Young-diagram inequalities for an SU(3) strip with four sites, four triangles and one square per cell

For each n ∈ ℤ, the sites aₙ, bₙ, cₙ and dₙ have three states (colours), P swaps two sites, and

H = Σₙ [2 [P(aₙ, bₙ) + P(bₙ, dₙ) + P(aₙ, dₙ) + P(bₙ, cₙ)] + P(aₙ, cₙ) + P(cₙ, dₙ) + P(bₙ, aₙ₊₁) + P(dₙ, bₙ₊₁)].

Bound the ground-state energy per cell, e, in exact rationals.

Bounds and percentage ranges are rounded outwards (lower ends down, upper ends up). The gap and percentages come from the printed bounds.

Averaged over n, let x = ⟨P(aₙ, bₙ) + P(bₙ, dₙ)⟩/2, y = ⟨P(aₙ, cₙ) + P(cₙ, dₙ)⟩/2, z = ⟨P(aₙ, dₙ)⟩, u = ⟨P(bₙ, cₙ)⟩ and v = ⟨P(bₙ, aₙ₊₁) + P(dₙ, bₙ₊₁)⟩/2, so that e = 4x + 2y + 2z + 2u + 2v. A block here is two groups of sites, with one coupling inside each and one between them. The sum P(A) of all swaps in a group equals Σ(column − row) over the boxes of its Young diagram, which has at most three rows and is written by row lengths. The swaps across are P(A; B) = P(A ∪ B) − P(A) − P(B), and α⊗β → γ gives the diagrams of A, B and A ∪ B. A block's lowest level, averaged over its images under the lattice's symmetries, is a linear inequality on the means, and a linear program combines these.

Single bonds give x ≥ −1, y ≥ −1, z ≥ −1, u ≥ −1 and v ≥ −1, so e ≥ −4 − 2 − 2 − 2 − 2 = −12. Such blocks of three gain nothing in x, y, z, u and v alone.

Blocks of up to four sites:
- P(a₁, b₁, c₁, d₁) is least in [211], at −1 − 2 + 1 = −2, so 2x + 2y + z + u ≥ −2 (the last optimum had −6).
- 2P(a₁, c₁; b₁) − P(a₁, c₁) is least for [11]⊗[1] → [111], at 2(−3 + 1) − (−1) = −3, tied with [2]⊗[1] → [21], so 2x − y + 2u ≥ −3.
- P(b₁, b₂; d₁, a₂) is least for [11]⊗[2] → [211], at −2 + 1 − 1 = −2, tied with [2]⊗[11] → [211] and [2]⊗[2] → [22], so x + v ≥ −1 (was −2).
- P(d₁, c₂, a₃; b₂) is least for [21]⊗[1] → [211], at −2 − 0 = −2, so u + 2v ≥ −2 (was −3).
Then e = (9/8)(2x + 2y + z + u) + (1/4)(2x − y + 2u) + (5/4)(x + v) + (7/8)z + (3/8)(u + 2v) ≥ −9/4 − 3/4 − 5/4 − 7/8 − 3/4 = −47/8 = −5.875. An optimal point is x = −7/16, y = 3/8, z = −1, u = −7/8, v = −9/16.

Blocks of five sites:
- P(a₁, c₁, d₁, a₂; b₁) is least for [22]⊗[1] → [221], at −2 − 0 = −2, tied with [31]⊗[1] → [311], so 2x + u + v ≥ −2 (was −37/16).
- P(d₁, a₂, c₂, a₃; b₂) is least for [22]⊗[1] → [221], at −2 − 0 = −2, tied with [31]⊗[1] → [311], so x + u + 2v ≥ −2 (was −39/16).
Then e = (2x + 2y + z + u) + (1/2)(2x + u + v) + (1/2)(x + u + 2v) + (1/2)(x + v) + z ≥ −2 − 1 − 1 − 1/2 − 1 = −11/2 = −5.5. An optimal point is x = −1/2, y = 1/4, z = −1, u = −1/2, v = −1/2.

Blocks of six sites:
- P(d₁, a₂, c₂, d₂, a₃; b₂) is least for [32]⊗[1] → [321], at 0 − 2 = −2, tied with [41]⊗[1] → [411], so 2x + u + 2v ≥ −2 (was −5/2).
Then e = (2x + 2y + z + u) + (2x + u + 2v) + z ≥ −2 − 2 − 1 = −5. An optimal point is x = 0, y = −1/4, z = −1, u = −1/2, v = −3/4.

All two-group blocks of up to six among seven consecutive sites (ordered a₁, b₁, c₁, d₁, a₂, …), with 16 unknowns, stay at −5.

From above, take products of antisymmetrized blocks. A swap is −1 inside one, and between blocks its mean is the chance of equal colours. Periods of 1, 2 and 3 cells were searched.
- Single sites, repeated every cell: give colour 1 to a₁, colour 2 to b₁ and colour 3 to c₁, d₁. Then x = 0, y = (1 + 0)/2 = 1/2, z = 0, u = 0 and v = 0, so e ≤ 1.
- Pairs, repeated every cell: antisymmetrize a₁d₁ in colours {1, 2} and b₁c₁ in colours {1, 3}. Then x = 1/4, y = 1/4, z = −1, u = −1 and v = 1/4, so e ≤ −2.
- Up to three sites, repeated every cell: antisymmetrize a₁b₁d₁ in a singlet; give colour 1 to c₁. Then x = −1, y = 1/3, z = −1, u = 1/3 and v = 1/3, so e ≤ −4.

Numerically, weighted clusters of 9 sites certify e ≥ −4.639 (1 s for the best cluster tried), and a matrix-product state of bond dimension 32 certifies e ≤ −4.554 (2 s). The gap between the rational bounds −5 and −4 is 1.00, about 12% of the best upper bound's depth below the infinite-temperature energy of 4. By the numerical bounds, the rational lower bound's own error is 36 to 45% of that gap.

The matrix-product state has x = −0.783, y = 0.496, z = −0.981, u = −0.343 and v = 0.117 (uncertified). Its excess over −5 is the sum of each inequality's slack times its multiplier:

inequality | slack | multiplier | product
2x + 2y + z + u ≥ −2 | 0.102 | 1 | 0.102
2x + u + 2v ≥ −2 | 0.325 | 1 | 0.325
z ≥ −1 | 0.019 | 1 | 0.019

These products, from the rounded means, add up to 0.446.

With coupling J on the y and v bonds, e = 4x + 2Jy + 2z + 2u + 2Jv. Other blocks then matter too:
- P(a₁, c₁, d₁; b₁) is least for [21]⊗[1] → [211], at −2 − 0 = −2, so 2x + u ≥ −2.
- P(a₁, c₁, b₂; d₁) is least for [21]⊗[1] → [211], at −2 − 0 = −2, so y + z + v ≥ −2.
- 2P(a₁, d₁; c₁) − P(a₁, d₁) is least for [11]⊗[1] → [111], at 2(−3 + 1) − (−1) = −3, tied with [2]⊗[1] → [21], so 4y − z ≥ −3.

J | optimal x, y, z, u, v | e ≥
0 to 1 | −1, 1/2, −1, 0, 0 | −6 + J
1 to 3/2 | 0, −1/4, −1, −1/2, −3/4 | −3 − 2J
3/2 to 7/2 | 0, −13/16, −1/4, −1/8, −15/16 | −3/4 − (7/2)J
7/2 to 8 | 0, −4/5, −1/5, 0, −1 | −2/5 − (18/5)J